The order of the levels of a one-electron model of As⁵⁺

In the continuum in three dimensions, H = −½∇² + V(r) in atomic units, with V(r) = −(6 + 27/(1 + 3.4(e^(1.4r) − 1)))/r. The parameters are round model values. A level's label starts with its number of radial nodes plus ℓ + 1. In what order do the bound levels come, as 28 spin-½ particles fill them, and how short a proof does each step have?

Bounds are rounded outwards (lower ones down, upper ones up), and each staircase's heights away from the curve that it bounds, sometimes with an extra margin. Gaps between levels come from the printed numbers.

At a fixed energy ε, w = √r times the radial function obeys w″ = Qw in the variable ln r, with Q = (ℓ + ½)² + 2r²(V − ε). By Sturm's theorem its zeros count the sector's levels below ε, and raising Q can only remove zeros. So a staircase above Q can prove that one level is below ε, and a staircase below Q that the next is above. The table lists consecutive levels from a validated integration, with the running number of states. It then gives the gap to the next level, between the middles of their intervals and relative to the lower one's binding energy, a separating ε, and the fewest steps found for the two staircases, with at most 60 each and round radii.

level | E between | states | gap | ε | steps
1s | −435.4 and −435.3 | 2 | 86% | −174 | 5 + 4
2s | −61.75 and −61.74 | 4 | 8.5% | – | none found
2p | −56.50 and −56.49 | 10 | 76% | −35 | 7 + 6
3s | −13.38 and −13.37 | 12 | 14% | – | none found
3p | −11.50 and −11.49 | 18 | 29% | −9.1 | 18 + 14
3d | −8.132 and −8.131 | 28 | 51% | −6 | 9 + 14
4s | −3.974 and −3.973 | 30 | 15% | – | none found
4p | −3.377 and −3.376 | 36 | 29% | −2.7 | 18 + 19
4d | −2.404 and −2.403 | 46 | – | – | –
In this model the 28 particles close the 3d shell, at least 4.15 below 4s.

Two of these pairs of staircases are written out below. On a step of height ±k², let a be k times its length in ln r. Then y = w′/w becomes k(y + k tanh a)/(k + y tanh a) for +k², and k(y − k tan a)/(k + y tan a) for −k². A finite first step starts w at y = k, and the last step adds a zero if it's entered with y < −k. A wall is an infinitely high step, which starts w at zero or ends the count. Each row gives the radius where a step ends, its height (proved in interval arithmetic), a, the new y and the zeros so far. The proof itself uses unrounded a and y.

For 3p < −9.1, Q = 2.25 − 12r + 18.2r² − 270r/(17e^(1.4r) − 12), and a staircase above Q must give at least two zeros:
r | height | a | y | zeros
0.025 | 2.26 | – | 1.503 | 0
0.042 | 0.76 | 0.4523 | 1.082 | 0
0.056 | −0.1 | 0.09097 | 0.8027 | 0
0.07 | −0.73 | 0.1907 | 0.5399 | 0
0.084 | −1.3 | 0.2079 | 0.2722 | 0
0.1 | −1.81 | 0.2346 | −0.04703 | 0
0.12 | −2.34 | 0.2789 | −0.4894 | 0
0.145 | −2.92 | 0.3234 | −1.175 | 0
0.285 | −3.54 | 1.271 | 7.107 | 1
0.47 | −5.46 | 1.169 | 0.1973 | 1
0.55 | −4.85 | 0.3462 | −0.5784 | 1
0.63 | −3.93 | 0.2692 | −1.224 | 1
0.71 | −2.74 | 0.1979 | −1.827 | 1
0.81 | −0.88 | 0.1236 | −2.563 | 1
0.95 | 2.37 | 0.2454 | −3.658 | 1
1.15 | 8.27 | 0.5494 | −6.102 | 1
1.7 | 31.78 | 2.203 | 10.65 | 2
∞ | wall | – | – | 2

For 3d > −9.1, Q = 6.25 − 12r + 18.2r² − 270r/(17e^(1.4r) − 12), and a staircase below Q must give no zeros:
r | height | a | y | zeros
0.083 | 2.22 | – | 1.490 | 0
0.115 | 1.21 | 0.3587 | 1.274 | 0
0.145 | 0.45 | 0.1555 | 1.066 | 0
0.175 | −0.16 | 0.07522 | 0.8624 | 0
0.205 | −0.65 | 0.1276 | 0.6674 | 0
0.24 | −1.08 | 0.1638 | 0.4481 | 0
0.28 | −1.43 | 0.1843 | 0.2104 | 0
0.5 | −1.75 | 0.7670 | −0.9232 | 0
0.58 | −1.28 | 0.1679 | −1.294 | 0
0.66 | −0.55 | 0.09583 | −1.640 | 0
0.76 | 0.47 | 0.09672 | −2.046 | 0
0.89 | 2.13 | 0.2305 | −2.514 | 0
1.1 | 4.88 | 0.4680 | −3.081 | 0
∞ | 10.65 | – | k ≈ 3.263 | 0

For 3d < −6, Q = 6.25 − 12r + 12r² − 270r/(17e^(1.4r) − 12), and a staircase above Q must give at least one zero:
r | height | a | y | zeros
0.115 | 6.26 | – | 2.502 | 0
0.185 | 1.14 | 0.5076 | 1.432 | 0
0.26 | −0.54 | 0.2501 | 0.8306 | 0
0.35 | −1.69 | 0.3864 | 0.2394 | 0
0.61 | −2.48 | 0.8748 | −1.392 | 0
0.77 | −1.35 | 0.2706 | −2.569 | 0
1 | 1.51 | 0.3212 | −6.236 | 0
1.7 | 17.86 | 2.242 | 4.753 | 1
∞ | wall | – | – | 1

For 4s > −6, Q = 0.25 − 12r + 12r² − 270r/(17e^(1.4r) − 12), and a staircase below Q must give at most three zeros:
r | height | a | y | zeros
0.0021 | 0.11 | – | 0.3317 | 0
0.0054 | −0.1 | 0.2987 | 0.1771 | 0
0.0091 | −0.33 | 0.2998 | −0.0004172 | 0
0.014 | −0.63 | 0.3419 | −0.2830 | 0
0.021 | −1.03 | 0.4115 | −0.8264 | 0
0.034 | −1.72 | 0.6319 | −3.316 | 0
0.086 | −3.93 | 1.840 | 0.5484 | 1
0.115 | −4.87 | 0.6413 | −0.9270 | 1
0.155 | −5.92 | 0.7263 | −4.668 | 1
0.85 | −8.84 | 5.060 | 0.6640 | 3
1.05 | −6.52 | 0.5396 | −0.7485 | 3
1.25 | −3.7 | 0.3354 | −1.642 | 3
1.55 | 0.06 | 0.05269 | −2.517 | 3
∞ | 7.42 | – | k ≈ 2.724 | 3